Choosing moments to bound the energy of an acyclic C₁₂H₁₄ non-Kekulé diradical in the Hubbard model

The molecule is C₁₂H₁₄, with the SMILES [CH2]C=CC(=CC=C)C(=C)C([CH2])=C. Its 12 carbons, numbered in that order, have one π orbital each, and the 11 bonds are 1–2–…–7, 8–9, 10–11, 4–8, 8–10 and 10–12. The Hamiltonian is H = −t Σ hᵢⱼ + U Σ nᵢ↑nᵢ↓, where hᵢⱼ = Σσ (c†ᵢσ cⱼσ + h.c.) hops along a bond. Here t = 1 and U = 8, so energies are in units of t.

E₀ is the lowest energy of this finite lattice model with 12 π electrons. Which of 12 families of constraints raise a lower bound on it most?

Bounds are rounded outwards (lower ones down, upper ones up), and in the table of candidates, shares between 1.5% and 2% are rounded down. Unless stated otherwise, gaps and percentages come from the printed numbers.

The Hückel levels are ±2.2143, ±1.6751, ±1.4142, ±1, ±0.5392 and 0 (twice), so 12 free electrons leave an open shell, with two in the two orbitals at 0, at a total of −13.69. With the interaction, the best determinant found, with Sᶻ = 1, gives E₀ ≤ −2.699, and a Lanczos vector of spin 1 over 853,776 determinants gives E₀ ≤ −3.571. Their difference, 0.872, serves as the correlation energy.

A ground state makes the matrix ⟨A†B⟩ positive semidefinite for A, B in any list of operators, and has ⟨A†(Σnᵢ − 12)⟩ = 0, so the least ⟨H⟩ under these conditions is a lower bound. The first list has 1, cᵢσ, nᵢ, nᵢ↑nᵢ↓, cᵢ↑cᵢ↓, the spins Sᵢ and their adjoints. Averaging over spin rotations, particle–hole conjugation and the four permutations of the atoms that preserve H leaves 166 unknown moments, and the bound is −13.686, which up to rounding is no better than dropping the interaction. No state has the optimal moments found. They make atom 10 empty, single and double with probabilities p₀ = 0.000, p₁ = 1.000 and p₂ = 0.000, for which Cauchy–Schwarz limits √(⟨h₈,₁₀⟩² + ⟨h₁₀,₁₁⟩² + ⟨h₁₀,₁₂⟩²) to √(8p₁)(√p₀ + √p₂) = 0.00, yet they have √(0.708² + 1.319² + 1.319²) = 2.00.

At atom 4 the equations of motion are
  [c₄↑, H] = −c₃↑ − c₅↑ − c₈↑ + 8n₄↓c₄↑,
  [n₄↓c₄↑, H] = 8n₄↓c₄↑ − (n₄↓c₃↑ − S⁻₄c₃↓ + c†₃↓c₄↑c₄↓) − (n₄↓c₅↑ − S⁻₄c₅↓ + c†₅↓c₄↑c₄↓) − (n₄↓c₈↑ − S⁻₄c₈↓ + c†₈↓c₄↑c₄↓).
They suggest some of these 12 candidates, each taken together with adjoints, spin-rotated images and i ↔ j:
- Hubbard operators: nᵢ↓cᵢ↑ on the 12 atoms
- spin-flip hops: c†ᵢ↑cⱼ↓ on the 11 bonds
- triplet pairs: cᵢ↑cⱼ↑ on the 11 bonds
- spin-dressed electrons: Sᶻᵢcⱼ↑ + S⁻ᵢcⱼ↓ on the 11 bonds
- charge-dressed electrons: nᵢcⱼ↑ on the 11 bonds
- pair-dressed holes: c†ⱼ↓cᵢ↑cᵢ↓ on the 11 bonds
- electron triples: cᵢ↑cᵢ↓cⱼ↑ on the 11 bonds
- assisted hops: Σσ (nᵢ,−σ − ½)c†ᵢσ cⱼσ on the 11 bonds
- distant spin dressings: Sᶻᵢcₖ↑ + S⁻ᵢcₖ↓ on the 13 pairs i, k two bonds apart
- distant charge dressings: nᵢcₖ↑ on the 13 pairs i, k two bonds apart
- three-site operators: the spin-½ parts of c†cc, one factor per atom, on the 13 connected triples
- three-site density matrices: ρ ⪰ 0 on the 13 connected triples

Each round tries every candidate left. The table gives the share of the remaining gap that it closes, and the best is kept. A row ends when its family is kept. We stop after six rounds. Figures for sets whose bounds aren't printed use unrounded values.

candidate | round 1 | round 2 | round 3 | round 4 | round 5 | round 6
Hubbard operators | 89% | 35% | 15% | 24%
spin-flip hops | 1.7% | 8% | 6% | 0% | 0% | 0%
triplet pairs | 0% | 1% | 0% | 0% | 0% | 0%
spin-dressed electrons | 0% | 38% | 49%
charge-dressed electrons | 82% | 19% | 0% | 1% | 19% | 8%
pair-dressed holes | 66% | 1.7% | 0% | 1% | 22%
electron triples | 0% | 32% | 7% | 11% | 3% | 0.5%
assisted hops | 69% | 51%
distant spin dressings | 0% | 1.6% | 0% | 5% | 13% | 15%
distant charge dressings | 0% | 0% | 0% | 1.8% | 4% | 5%
three-site operators | 0% | 0% | 0% | 7% | 14% | 18%
three-site density matrices | 90%

round | added | moments | largest block | seconds for the kept set | E₀ ≥ | gap/correlation energy
1 | three-site density matrices | 471 | 9 | 0.4 | −4.540 | 111%
2 | assisted hops | 691 | 23 | 0.7 | −4.047 | 55%
3 | spin-dressed electrons | 763 | 23 | 0.8 | −3.814 | 28%
4 | Hubbard operators | 824 | 30 | 1.2 | −3.755 | 21%
5 | pair-dressed holes | 1004 | 44 | 1.4 | −3.715 | 17%
6 | three-site operators | 2232 | 92 | 9.1 | −3.689 | 14%

The spin-dressed electrons work together with the three-site density matrices: they raise the bound by under 0.001 in round 1, but by 0.366 in round 2. Once the three-site density matrices are in, the gain from Hubbard operators falls from 8.986 to 0.339. Leaving one family out of the final set multiplies its gap by 1.25 (three-site density matrices), 1.01 (assisted hops), 2.9 (spin-dressed electrons), 1.39 (Hubbard operators), 1.35 (pair-dressed holes) and 1.22 (three-site operators).

Here are some uncertified moments of the optima found, beside the symmetry-averaged trial state's.

moment | round 1 | round 2 | round 6 | trial state
⟨n₁↑n₁↓⟩ | 0.027 | 0.024 | 0.022 | 0.023
⟨n₂↑n₂↓⟩ | 0.046 | 0.045 | 0.039 | 0.038
⟨n₃↑n₃↓⟩ | 0.049 | 0.043 | 0.038 | 0.034
⟨n₄↑n₄↓⟩ | 0.057 | 0.058 | 0.049 | 0.048
⟨n₈↑n₈↓⟩ | 0.060 | 0.058 | 0.049 | 0.047
⟨h₁₂⟩ | 0.749 | 0.729 | 0.710 | 0.765
⟨h₂₃⟩ | 0.720 | 0.716 | 0.627 | 0.541
⟨h₃₄⟩ | 0.825 | 0.717 | 0.640 | 0.608
⟨h₄₈⟩ | 0.843 | 0.720 | 0.483 | 0.436
⟨h₈₉⟩ | 0.795 | 0.685 | 0.775 | 0.785
⟨S₁·S₂⟩ | −0.481 | −0.476 | −0.503 | −0.561
⟨S₂·S₃⟩ | −0.406 | −0.420 | −0.396 | −0.316
⟨S₃·S₄⟩ | −0.431 | −0.430 | −0.403 | −0.379
⟨S₄·S₈⟩ | −0.424 | −0.418 | −0.229 | −0.197

The mean occupations per one-electron orbital, each rounded on its own, are:

level | round 1 | round 2 | round 6 | trial state
−2.2143 | 1.782 | 1.712 | 1.606 | 1.587
−1.6751 | 1.665 | 1.608 | 1.533 | 1.517
−1.4142 | 1.553 | 1.534 | 1.491 | 1.473
−1.0000 | 1.485 | 1.430 | 1.401 | 1.394
−0.5392 | 1.303 | 1.247 | 1.287 | 1.282
0.0000 | 1.000 | 1.000 | 1.000 | 1.000
0.5392 | 0.697 | 0.753 | 0.713 | 0.718
1.0000 | 0.515 | 0.570 | 0.599 | 0.606
1.4142 | 0.447 | 0.466 | 0.509 | 0.527
1.6751 | 0.335 | 0.392 | 0.467 | 0.483
2.2143 | 0.218 | 0.288 | 0.394 | 0.413

With the multipliers checked in interval arithmetic, the families kept give −3.689 ≤ E₀ ≤ −3.571. For other values of U, here is the bracket with the first list and Hubbard operators, and the share of it that one more family closes.

U | 1 | 2 | 4 | 16
E₀ ≤ | −11.122 | −9.056 | −6.222 | −1.862
E₀ ≥ | −11.467 | −9.744 | −7.326 | −2.622
spin-flip hops | 0% | 0% | 0% | 0%
triplet pairs | 0% | 0% | 0% | 0%
spin-dressed electrons | 62% | 60% | 57% | 60%
charge-dressed electrons | 15% | 17% | 19% | 17%
pair-dressed holes | 12% | 10% | 8% | 2%
electron triples | 0% | 0% | 0% | 0%
assisted hops | 0% | 0% | 0% | 0%
distant spin dressings | 53% | 45% | 34% | 11%
distant charge dressings | 19% | 12% | 5% | 0.3%
three-site operators | 12% | 14% | 14% | 5%
three-site density matrices | 36% | 35% | 38% | 48%